Four-photon Rabi model with a Kerr term: can a converged truncation be trusted?

A doublet (σz = ±1, σ₊ = σ₋† = |↑⟩⟨↓|) couples to an untruncated oscillator a. In units of a's quantum,
H = a†a + 2.5σz + 0.0072a†²a² + 0.004(a⁴ + a†⁴)(σ₊ + σ₋).
Among the states that H connects to |1,↓⟩ (one quantum), the lowest level seems to settle when a few are kept. Is that plateau the sector's ground energy?

Bounds are rounded outwards (lower ones down, upper ones up).

a⁴σ₊ annihilates |1,↓⟩, and a†⁴σ₊ and a†⁴σ₋ alternately generate |1,↓⟩, |5,↑⟩, |9,↓⟩, |13,↑⟩, |17,↓⟩, …. In this chain d(n) = ⟨n|H|n⟩ and β(n) = ⟨n−1|H|n⟩², counting sites from 0.
|8j+1,↓⟩: d(2j) = (8j+1) − 2.5 + 0.0072(8j+1)(8j) = 0.4608j² + 8.0576j − 1.5, β(2j) = 0.000016(8j+1)(8j)(8j−1)(8j−2).
|8j+5,↑⟩: d(2j+1) = (8j+5) + 2.5 + 0.0072(8j+5)(8j+4) = 0.4608j² + 8.5184j + 7.644, β(2j+1) = 0.000016(8j+5)(8j+4)(8j+3)(8j+2).
Thus d = −1.5, 7.644, 7.0184, 16.6232, 16.4584, 26.524, 26.82, 37.3464, … and β = 0, 0.00192, 0.048384, 0.27456, 0.91392, 2.29824, 4.8576, 9.120384, ….

Cut after sites 1, 2, 3, 4, 6 and 8, the chain gives the upper bounds −1.50020996, −1.50021009, −1.50021009, −1.50021009, −1.50021009 and −1.50021009.

Further along, a flat wave of alternating sign has about this energy:
n | (d(n) + d(n+1))/2 | β(n+1) | β(n+2) | mean d minus both √β
4 | 21.4912 | 2.29824 | 4.8576 | 17.8
20 | 132.032 | 777.51744 | 937.584384 | 73.5
100 | 1569.472 | 424118.74752 | 441188.208384 | 254
400 | 20092.672 | 105778016.10432 | 106837443.888384 | −528
2000 | 469091.072 | 65650760723.71392 | 65782103251.248384 | −43613

Far out, d grows as 0.4608j² and √β as 0.256j². Put the amplitudes 1, −1, … on the 20 sites from n = 2j, which have 19 links between them. The energy is (Σd − 2Σ√β)/20:
j | Σd | Σ√β ≥ | energy ≤
50 | 36545.216 | 14716.56 | 355.7
250 | 639246.016 | 316162.96 | 346.1
500 | 2429422.016 | 1240170.96 | −2545.9
1000 | 9465774.016 | 4912186.96 | −17929.9
5000 | 231644590.016 | 121840314.96 | −601801.9
Its leading term is (0.4608 − 38·0.256/20)j² ≈ −0.0256j², which tends to −∞. So H has no lower bound in this sector, and −1.50021009 is not a ground-state energy.

Longer cuts give −1.50021009 after site 300, −997.59 after site 500 and −8174 after site 1000.